Bounds on ground-state correlations in the spinless t–V model on the dimerized zigzag ladder at n = 1/3

Spinless fermions move on an infinite one-dimensional lattice with sites A and B in each cell. Each cell's bonds, with the far end's cell offset in brackets, are of three types:
  α (strong): A–B, with t = 1, V = 1
  β (weak): B–A(1), with t = 0.8, V = 0.8
  γ (second neighbours): A–A(1), B–B(1), with t = −0.2, V = 0.2
Each site has four bonds.

  H = Σ_bonds [−t T_ij + V n_i n_j],

with T_ij = c†_i c_j + h.c. and n_i = c†_i c_i. There are n = 1/3 fermions per site, or 2/3 per cell, and e is the ground-state energy per site. What can be proved about ⟨n(B0) n(A1)⟩ and ⟨T(B0,A1)⟩ and about other local means, in any ground state averaged over the translations and point symmetries of H? Sites are named by position, so B1 is site B of cell 1.

Bounds and proved ranges are rounded outwards (lower ends down, upper ends up). Percentages and ratios come from the printed numbers.

The state's expectation values (moments) have the given density, and obey four more kinds of constraint. Minimizing and maximizing a mean over all symmetric moments that do so is a semidefinite program, whose dual certifies the range.

Positivity: ⟨O†O⟩ ≥ 0 for every O on one bond, and for all linear combinations of the following. Operators are taken from windows: those of radius 0 to 6, counted in bonds, around the sites A0 A1 hold 2, 7, 11, 15, 19, 23 and 27 sites. The largest supplies c_i. That of radius 2 supplies n_i; c†_i c_j; c_i c_j; ñ_i c_j. Here a pair i, j is a bond; ñ_i = n_i − ½. Adjoints are included. Positivity is also imposed for all O on the sites A0 B0 A1 B1 A2 B2. These involve 600 moments and give e ≥ −0.40536.

Energy: a ground state lies below every trial state. Uncorrelated sites, filled at random, have energy 11/90. A Hartree–Fock state in a tripled cell (densities that differ by up to 0.20 on equivalent sites) gives e ≤ −0.39455. Matrix-product states of bond dimension 16 and 40 give e ≤ −0.40048 and −0.40052. So the moments' energy is held below −0.40052.

Stationarity: ⟨[H, O]⟩ = 0 for every number-conserving O. A search among O of low degree gave 20 independent equations with no new moments, raising the bound to −0.40528. An example follows.
O = c†_i c_j − h.c., with i = A2, j = A1, gives after merging equivalent terms
  −0.8⟨T(A1,B1)⟩ − ⟨T(A1,B2)⟩ + ⟨T(B1,A2)⟩ + 0.8⟨T(B0,A2)⟩ − 0.2⟨n(B1) T(A1,A2)⟩ + ⟨n(B2) T(A1,A2)⟩ − 0.2⟨n(A0) T(A1,A2)⟩ + 0.2⟨n(A2) T(A0,A1)⟩ − 0.8⟨n(B0) T(A1,A2)⟩ = 0.
From the best trial state's unrounded means these terms are about −0.4582, −0.0294, 0.5057, −0.0214, 0.0065, 0.0652, −0.0225, 0.0228 and −0.0688, with sum −0.0001. Without stationarity, the moments found at the lowest and highest ⟨n(B0) n(A1)⟩ make it 0.14 and −0.13.

Stability: the state is a ground state of H − μN for some chemical potential μ, so ⟨O†[H − μN, O]⟩ ≥ 0. This is imposed for linear combinations of one-site operators from the window of radius 2. Since μ is unknown, they have to conserve N. For Hermitian O it is the sum rule ⟨[O, [H, O]]⟩ ≥ 0:
  O = n(B0) gives ⟨T(A0,B0)⟩ + 0.8⟨T(B0,A1)⟩ − 0.4⟨T(B0,B1)⟩ ≥ 0.

The table has the proved ranges as constraints are added, and then as some are weakened again.
constraints | ⟨n(B0) n(A1)⟩ | ⟨T(B0,A1)⟩ | seconds
single bonds and energy | 0.0000 to 0.2774 | −0.1654 to 0.6667 | <0.1
positivity and energy | 0.0094 to 0.0421 | 0.4484 to 0.5631 | 2
+ stationarity | 0.0207 to 0.0325 | 0.4831 to 0.5202 | 2
+ stability | 0.0207 to 0.0325 | 0.4831 to 0.5202 | 2
all four, with the mean-field ceiling −0.39455 | 0.0187 to 0.0402 | 0.4555 to 0.5277 | 2
no energy ceiling | 0.0000 to 0.3334 | −0.1528 to 0.5989 | 2
no energy ceiling and no stability | 0.0000 to 0.3334 | −0.5871 to 0.5989 | 2
For ⟨n(B0) n(A1)⟩, stationarity narrows the range by 64%. With no ceiling it is 28 times as wide. For ⟨T(B0,A1)⟩, stationarity narrows the range by 68%. With no ceiling it is 20 times as wide, and there stability cuts 37% of the range.

With all constraints, the proved ranges are these, beside uncertified values.
mean | bonds apart | proved range | best trial state | mean field
⟨T(B0,A1)⟩ | 1 | 0.4831 to 0.5202 | 0.5057 | 0.5054
⟨T(A0,A1)⟩ | 1 | 0.228 to 0.273 | 0.259 | 0.262
⟨T(A0,B0)⟩ | 1 | 0.555 to 0.581 | 0.573 | 0.578
⟨T(A0,B1)⟩ | 2 | −0.010 to 0.049 | 0.029 | 0.031
⟨T(B0,A2)⟩ | 2 | −0.067 to 0.005 | −0.027 | −0.026
⟨T(A0,A2)⟩ | 2 | −0.156 to −0.077 | −0.120 | −0.117
⟨T(B0,A3)⟩ | 3 | −0.118 to −0.008 | −0.076 | −0.072
⟨T(A0,A3)⟩ | 3 | −0.042 to 0.060 | 0.001 | 0.000
⟨n(B0) n(A1)⟩ | 1 | 0.0207 to 0.0325 | 0.0280 | 0.0390
⟨n(A0) n(B0)⟩ | 1 | 0.0101 to 0.0180 | 0.0145 | 0.0219
⟨n(A0) n(A1)⟩ | 1 | 0.080 to 0.096 | 0.090 | 0.089
⟨n(B0) n(A2)⟩ | 2 | 0.114 to 0.148 | 0.127 | 0.115
⟨n(A0) n(A2)⟩ | 2 | 0.079 to 0.125 | 0.103 | 0.104
⟨n(A0) n(B1)⟩ | 2 | 0.114 to 0.141 | 0.127 | 0.115
⟨n(B0) n(A3)⟩ | 3 | 0.065 to 0.148 | 0.107 | 0.108
⟨n(A0) n(B2)⟩ | 3 | 0.060 to 0.140 | 0.102 | 0.104

The ranges prove, for instance, ⟨T(B0,A1)⟩ > ⟨T(A0,A1)⟩, ⟨T(A0,B0)⟩ > ⟨T(B0,A1)⟩, ⟨T(A0,B0)⟩ > ⟨T(A0,A1)⟩ and ⟨n(B0) n(A1)⟩ > ⟨n(A0) n(B0)⟩. They exclude the mean-field value of ⟨n(B0) n(A1)⟩ and ⟨n(A0) n(B0)⟩. The energy itself is known to 0.91% of the 0.52274 gained over the uncorrelated sites: −0.40528 ≤ e ≤ −0.40052.